Sharing out the kinetic energy in H₅⁴⁺ as a piece of the triangular lattice

Nuclei 1–5, each of charge 1, are fixed in the xy plane at (0,1), (1,0), (2,1), (3,0) and (4,1), with x in units of 1 and y in units of √3. An electron in ℝ³, at distances r₁, …, r₅ from them, has H = −½Δ − 1/r₁ − … − 1/r₅ in atomic units. How well do fragments of fewer than 5 nuclei bound its ground energy E from below?

Bounds are rounded outwards (lower ones down, upper ones up). Gaps, and the percentages of them closed, come from the printed bounds.

The point group C₂v makes the sites within {1,5} and {2,4} equivalent. The distances are
site | to 1 | to 2 | to 3 | to 4 | to 5
1 | 0 | 2 | 2 | 3.46 | 4
2 | 2 | 0 | 2 | 2 | 3.46
3 | 2 | 2 | 0 | 2 | 2

If H is an average of Hamiltonians with charges on fewer sites, E is at least the average of their ground energies, since H's ground state is a trial state for each of these fragments. If each fragment's weight is shared among its images under C₂v, it's enough to match the total charges 2 on {1,5}, 2 on {2,4} and 1 on {3}. Single atoms do best with charge 5 each and the weights 2/5, 2/5 and 1/5, which gives E ≥ −12.5. For more sites, a search with linear programs picks weights, and charges in steps of 0.5. Pairs are certified in spheroidal coordinates, larger fragments by Birman–Schwinger.

With nearest-neighbour pairs:
−½Δ − 2.5/r₁ − 2.5/r₂ (sites 2 apart) ≥ −4.528, weight 2/5
−½Δ − 2.5/r₁ − 2.5/r₃ (sites 2 apart) ≥ −4.528, weight 2/5
−½Δ − 2.5/r₂ − 2.5/r₄ (sites 2 apart) ≥ −4.528, weight 1/5
The charges add up: (2/5)(2.5) + (2/5)(2.5) = 2 on {1,5}; (2/5)(2.5) + (1/5)(5) = 2 on {2,4}; (2/5)(2.5) = 1 on {3}. So E ≥ −(2/5)(4.528) − (2/5)(4.528) − (1/5)(4.528) ≥ −4.528.

With all pairs:
−½Δ − 2.5/r₁ − 2.5/r₄ (sites 3.46 apart) ≥ −3.857, weight 2/5
−½Δ − 2.5/r₁ − 2.5/r₅ (sites 4 apart) ≥ −3.754, weight 1/5
−½Δ − 2.5/r₂ − 2.5/r₃ (sites 2 apart) ≥ −4.528, weight 2/5
The charges add up: (2/5)(2.5) + (1/5)(5) = 2 on {1,5}; (2/5)(2.5) + (2/5)(2.5) = 2 on {2,4}; (2/5)(2.5) = 1 on {3}. So E ≥ −(2/5)(3.857) − (1/5)(3.754) − (2/5)(4.528) ≥ −4.105.

With triples:
−½Δ − 2/r₁ − 1.5/r₂ − 2/r₄ (sites 2, 3.46, 2 apart) ≥ −3.500, weight 1/8
−½Δ − 1.5/r₁ − 1.5/r₂ − 1.5/r₅ (sites 2, 4, 3.46 apart) ≥ −2.472, weight 1/8
−½Δ − 1.5/r₁ − 1/r₃ − 1.5/r₄ (sites 2, 3.46, 2 apart) ≥ −2.235, weight 1/4
−½Δ − 2/r₁ − 1.5/r₃ − 2/r₄ ≥ −3.500, weight 1/2
The charges add up: (1/8)(2) + (1/8)(3) + (1/4)(1.5) + (1/2)(2) = 2 on {1,5}; (1/8)(3.5) + (1/8)(1.5) + (1/4)(1.5) + (1/2)(2) = 2 on {2,4}; (1/4)(1) + (1/2)(1.5) = 1 on {3}. So E ≥ −(1/8)(3.500) − (1/8)(2.472) − (1/4)(2.235) − (1/2)(3.500) ≥ −3.056.

With quadruples:
−½Δ − 1.5/r₁ − 1/r₂ − 1/r₃ − 1.5/r₄ (sites 2, 2, 3.46, 2, 2, 2 apart) ≥ −2.867, weight 1/2
−½Δ − 1/r₁ − 1.5/r₂ − 1/r₃ − 1.5/r₅ (sites 2, 2, 4, 2, 3.46, 2 apart) ≥ −2.731, weight 1/2
The charges add up: (1/2)(1.5) + (1/2)(2.5) = 2 on {1,5}; (1/2)(2.5) + (1/2)(1.5) = 2 on {2,4}; (1/2)(1) + (1/2)(1) = 1 on {3}. So E ≥ −(1/2)(2.867) − (1/2)(2.731) ≥ −2.799.

All 5 nuclei together, with 13 Sturmian shells each, give −2.6392 ≤ E ≤ −2.6358 in 1.4 s. Gaps are measured from −2.6358.
fragments | site sets tried | lower | gap/(−E) | previous gap closed | added time
atoms | 3 | −12.5 | 374% | – | –
nearest-neighbour pairs | 4 | −4.528 | 72% | 81% | 50 ms
all pairs | 6 | −4.105 | 56% | 22% | 90 ms
triples | 6 | −3.056 | 16% | 71% | 11 s
quadruples | 3 | −2.799 | 6.2% | 61% | 8.0 s

By weight, the chosen pairs are 2.98 apart, against 2.49 over all 10 pairs. Searching again without one pair and its equivalents takes −4.105 to −4.260 for {2,3}, −4.219 for {1,4} and −4.126 for {1,5}. The pair bound lets each fragment choose its own state, with these uncertified moments:
state | ⟨−½Δ⟩ | ⟨1/r⟩ at 1,5 | ⟨1/r⟩ at 2,4 | ⟨1/r⟩ at 3
{1,4}, charges 2.5, 2.5 | 3.07 | 1.39 | 1.39 | –
{1,5}, charges 2.5, 2.5 | 3.10 | 1.37 | – | –
{2,3}, charges 2.5, 2.5 | 2.76 | – | 1.46 | 1.46
all 5 | 0.67 | 0.497 | 0.696 | 0.919
On average they pay 2.95 of kinetic energy for 7.06 of attraction, where the real state pays 0.67 for 3.3.

The nuclei repel by at least 4.327, so the −4.528 from nearest-neighbour pairs, unlike the atoms' bound, puts this geometry above −0.5, the energy of hydrogen and 4 distant bare nuclei.